Free energy of the spin-½ Heisenberg antiferromagnet on the edge-decorated cubic lattice with two types of bond at T = 5

The infinite edge-decorated cubic lattice has sites A, B, C and D in each cell (x,y,z). With a bare letter meaning cell 0, the bonds of type 1 are the translates of A–C, A–C(0,0,−1), B–C and B–C(−1,0,0); those of type 2 are the translates of C–D and C–D(0,−1,0). Each site has Pauli matrices σ = (X, Y, Z), and H is the sum of σᵢ·σⱼ over bonds of type 1 and (1/4) σᵢ·σⱼ over bonds of type 2. Bound f = −T ln tr e^(−H/T) per site.

Bounds are rounded outwards (lower ones down, upper ones up). Gaps and their scale Δ come from the printed numbers, and Δ is rounded up.

Cover the lattice with copies of a tile of N sites. The product of their Gibbs states gives Nf ≤ −T ln tr e^(−H_tile/T) + ⟨cut bonds⟩ (Gibbs–Bogoliubov). For a lower bound, put bonds related by H's symmetries in one class, and divide each coupling in the tile by the share of its class that the tiles keep. H is then the mean of that tiling's symmetric images, and as f is concave in H, Nf is at least the scaled tile's free energy.

The tile 1 = A, 2 = B, 3 = C, 4 = D has these levels.
total spin 0: −15/4, −3/4
total spin 1: (−5 − 2√33)/4, 1/4, (−5 + 2√33)/4
total spin 2: 9/4
The trace is 3e^(0.82446) + e^(3/4) + e^(0.1500) + 3e^(−0.0500) + 3e^(−0.3245) + 5e^(−0.4500) ≈ 18.331, and the cut bonds average zero, so f ≤ −3.6357. Scaling 1–3, 2–3, 3–4 by 2 makes the trace 3e^(1.649) + e^(3/2) + e^(3/10) + 3e^(−1/10) + 3e^(−0.65) + 5e^(−9/10) ≈ 27.75, so f ≥ −4.1541.

These are the bounds from the tiles found to keep the most squared coupling, with times that leave out that search.
N | bonds kept | f ≥ | f ≤ | time
4 | 3 of 6 | −4.1541 | −3.6357 | 0.02 s
8 | 7 of 12 | −4.0032 | −3.6739 | 0.04 s
12 | 11 of 18 | −3.9684 | −3.6867 | 3 s

Now order the sites by z, then y, then x, then letter. Give each a shield, a few earlier sites, and let h be its bonds to earlier sites. By strong subadditivity, f is at least the mean over sites of ⟨h⟩ − T[S(site and shield) − S(shield)]. Each term alone is at least −T ln λmax(R), where R is e^(−h/T) traced over the site.
A has the earlier neighbour C(0,0,−1), and R = 2.139. Its shield then grows by C(−1,0,0), D(0,−1,0), C(1,0,−1), D(1,−1,0), C(2,0,−1).
B has the earlier neighbour C(−1,0,0), and R = 2.139. Its shield then grows by A, D(0,−1,0), C(1,0,−1), D(1,−1,0), C(2,0,−1).
C has the earlier neighbours B, A, D(0,−1,0), and R has eigenvalues 2.008 (×2), 2.294 (×2), 2.432 (×4). Its shield then grows by C(1,0,−1), D(1,−1,0), C(−1,0,0).
D has the earlier neighbour C, and R = 2.008. Its shield then grows by C(0,1,−1), C(1,1,−1), C(−1,1,−1), D(−1,0,0), C(2,1,−1).
So −(5/4) ln(2.139 × 2.139 × 2.432 × 2.008) gives f ≥ −3.89. The Markov entropy decomposition instead minimizes that mean over density matrices that agree wherever their images under H's symmetries overlap, with shields grown to k sites. Its gap to the best tiling's f ≤ −3.6867 is given relative to Δ = 0.341, the most that the best lower bound lets f lie below −T ln 2.
k | unknown averages | f ≥ | gap/Δ | time
1 | 7 | −3.8617 | 51% | 0.2 s
2 | 11 | −3.8147 | 38% | 0.2 s
3 | 26 | −3.8089 | 36% | 0.3 s
4 | 78 | −3.8087 | 36% | 0.8 s
5 | 331 | −3.8086 | 36% | 5 s
6 | 1235 | −3.8060 | 35% | 25 s

These are some uncertified averages in the density matrices that attain those bounds, with a dash where none of them holds the sites.
average | k = 1 | k = 2 | k = 6
⟨XX⟩ on A, C | −0.261 | −0.231 | −0.227
⟨XX⟩ on C, D | −0.086 | −0.082 | −0.051
⟨ZZ⟩ on A, C(−1,0,0) | – | −0.020 | −0.009
⟨ZZ⟩ on C(0,0,−1), C(−1,0,0) | – | 0.055 | 0.003
⟨ZZ⟩ on B, A | 0.333 | 0.044 | 0.041
⟨ZZ⟩ on B, D(0,−1,0) | 0.174 | 0.139 | 0.010
⟨ZZ⟩ on D, C(0,1,−1) | – | 0 | −0.003
⟨ZZ⟩ on C, C(0,1,−1) | – | 0 | 0.035

For comparison, the high-temperature series −T ln 2 − (99/64)T⁻¹ − (129/128)T⁻² + (4869/2048)T⁻³ is no bound. It is set beside the bounds on f here.
T | k = 4 ≥ | tiles ≤ | series
20 | −13.943 | −13.915 | −13.943
10 | −7.096 | −7.039 | −7.094
5 | −3.809 | −3.686 | −3.796
5/2 | −2.439 | −2.161 | −2.361
5/4 | −2.083 | −1.559 | −1.532